⁴³Sc in the f7/2–p3/2–p1/2–f5/2 shell model with a Gaussian force, spin 9/2

⁴³Sc is modelled as one proton and two neutrons outside an inert ⁴⁰Ca core, in the finite basis of the orbits 0f7/2, 1p3/2, 1p1/2 and 0f5/2 at ε = 0, 2.1, 4 and 6.5 MeV. They interact only through the force v exp(−r₁₂²/(0.8 b)²), for oscillator orbitals of length b, with v = −48, −32, 0 and 0 MeV in triplet-even, singlet-even, triplet-odd and singlet-odd states. Bound E, the lowest of the 72 levels with spin I = 9/2.

Bounds are rounded outwards (lower ones down, upper ones up). Gaps come from the printed numbers.

Some diagonal elements of the interaction V, in MeV:
f7/2–f7/2, J = 0…7: −1.53, −1.30, −0.52, −0.82, −0.27, −0.81, −0.18, −1.86
f7/2–p3/2, J = 2…5: −0.79, −0.91, −0.30, −1.77 (T = 0) and −0.78, −0.09, −0.28, 0 (T = 1)
p3/2–p3/2, J = 0…3: −1.25, −1.17, −0.37, −1.66
Between J = 0 pairs in f7/2, p3/2, p1/2, f5/2, V ≈ [−1.53, −0.55, −0.39, −1.32; −0.55, −1.25, −0.89, −0.47; −0.39, −0.89, −0.63, −0.33; −1.32, −0.47, −0.33, −1.15].

Average over all determinants of protons (f7/2)¹, neutrons (f7/2)². Pair counts times means of the unrounded V, isospin 0 then 1, are (9/8)·(−1.288) + 1.875·(−0.316) for f7/2–f7/2. With Σε = 0, this centroid, taken without regard to spin, is −2.04.

H is the sum over 3 pairs of V + (ε₁ + ε₂)/2, whose lowest eigenvalues, with their (J, T), are at least −2.722 (1, 0), −1.993 (0, 1), −1.858 (7, 0) and −1.713 (3, 0). So E ≥ 3·(−2.722) ≥ −8.17.

Minimizing ⟨H⟩ over two-body density matrices that obey necessary conditions gives a lower bound. Coupled to good angular momentum, the matrix has 195 entries, with ⟨I²⟩ = 99/4 (which fixes the spin only on average) and ⟨T²⟩ ≥ 3/4. D, Q and G require ⟨O†O⟩ ≥ 0 for O = aa, a†a† and a†a, and T1 and T2 require ⟨O†O + OO†⟩ ≥ 0 for a†a†a† and a†a†a, in blocks labelled by the rank and isospin of O. Where a row's optimum clearly violates a block not yet imposed, one is named.
conditions | blocks, largest size | E ≥ | gap | violated eigenvalue | time
D | 14, 8 | −6.02 | 56% | G(1, 0): −0.016 | 0.1 s
DQ | 28, 8 | −6.02 | 56% | G(1, 0): −0.016 | 0.2 s
DG | 30, 13 | −5.62 | 48% | T2(7/2, 1/2): −0.059 | 0.4 s
DQG | 44, 13 | −5.62 | 48% | T2(7/2, 1/2): −0.059 | 0.5 s
+T1 | 63, 61 | −5.62 | 48% | T2(7/2, 1/2): −0.059 | 4 s
+T2 | 84, 183 | −5.31 | 41% | – | 55 s
From above, diagonalization (179 states, 50 ms) gives −3.30. So −5.31 ≤ E ≤ −3.30 MeV, with the lower bound from the +T2 row, whose own certificate isn't printed. Gaps to that upper bound are shares of 4.87 MeV, the depth of V's lowest eigenvalue.

In the trial state, the DQG certificate's squares make up its gap of 2.32 MeV (D 53%, G 47%). Of its 16 G blocks, these matter most. Listed, from unrounded values, are the lowest eigenvalue at the DQ optimum, the MeV lost if the block is dropped, its squares' value in the trial state, and the main transitions in its leading square.
block | eigenvalue | loss | value | transitions
(5, 0) | −0.01 | 0.036 | 0.92 | 53% f5/2→f7/2, 28% f5/2→f5/2, 15% f7/2→f7/2
(2, 0) | −0.02 | 0.0092 | 0.07 | 25% f5/2→p3/2, 23% f5/2→p1/2, 18% p3/2→f7/2

The orbits' occupations (uncertified), and the number of pairs in the fullest J = 0 isotriplet:
optimum | f7/2 | p3/2 | p1/2 | f5/2 | pairs
DQ | 2.71 | 0.15 | 0.04 | 0.10 | 1.50
DQG | 2.80 | 0.12 | 0.03 | 0.05 | 1.49
+T1 | 2.80 | 0.12 | 0.03 | 0.05 | 1.49
+T2 | 2.79 | 0.12 | 0.03 | 0.07 | 1.15
diagonalization | 2.94 | 0.03 | 0.01 | 0.02 | 0

With ⟨H⟩ ≤ −3.3 added, the last rung proves that the lowest state has, on average, 1.51 to 3.00 nucleons in f7/2, 0.00 to 1.30 in p3/2, 0.00 to 0.60 in p1/2 and 0.00 to 0.63 in f5/2.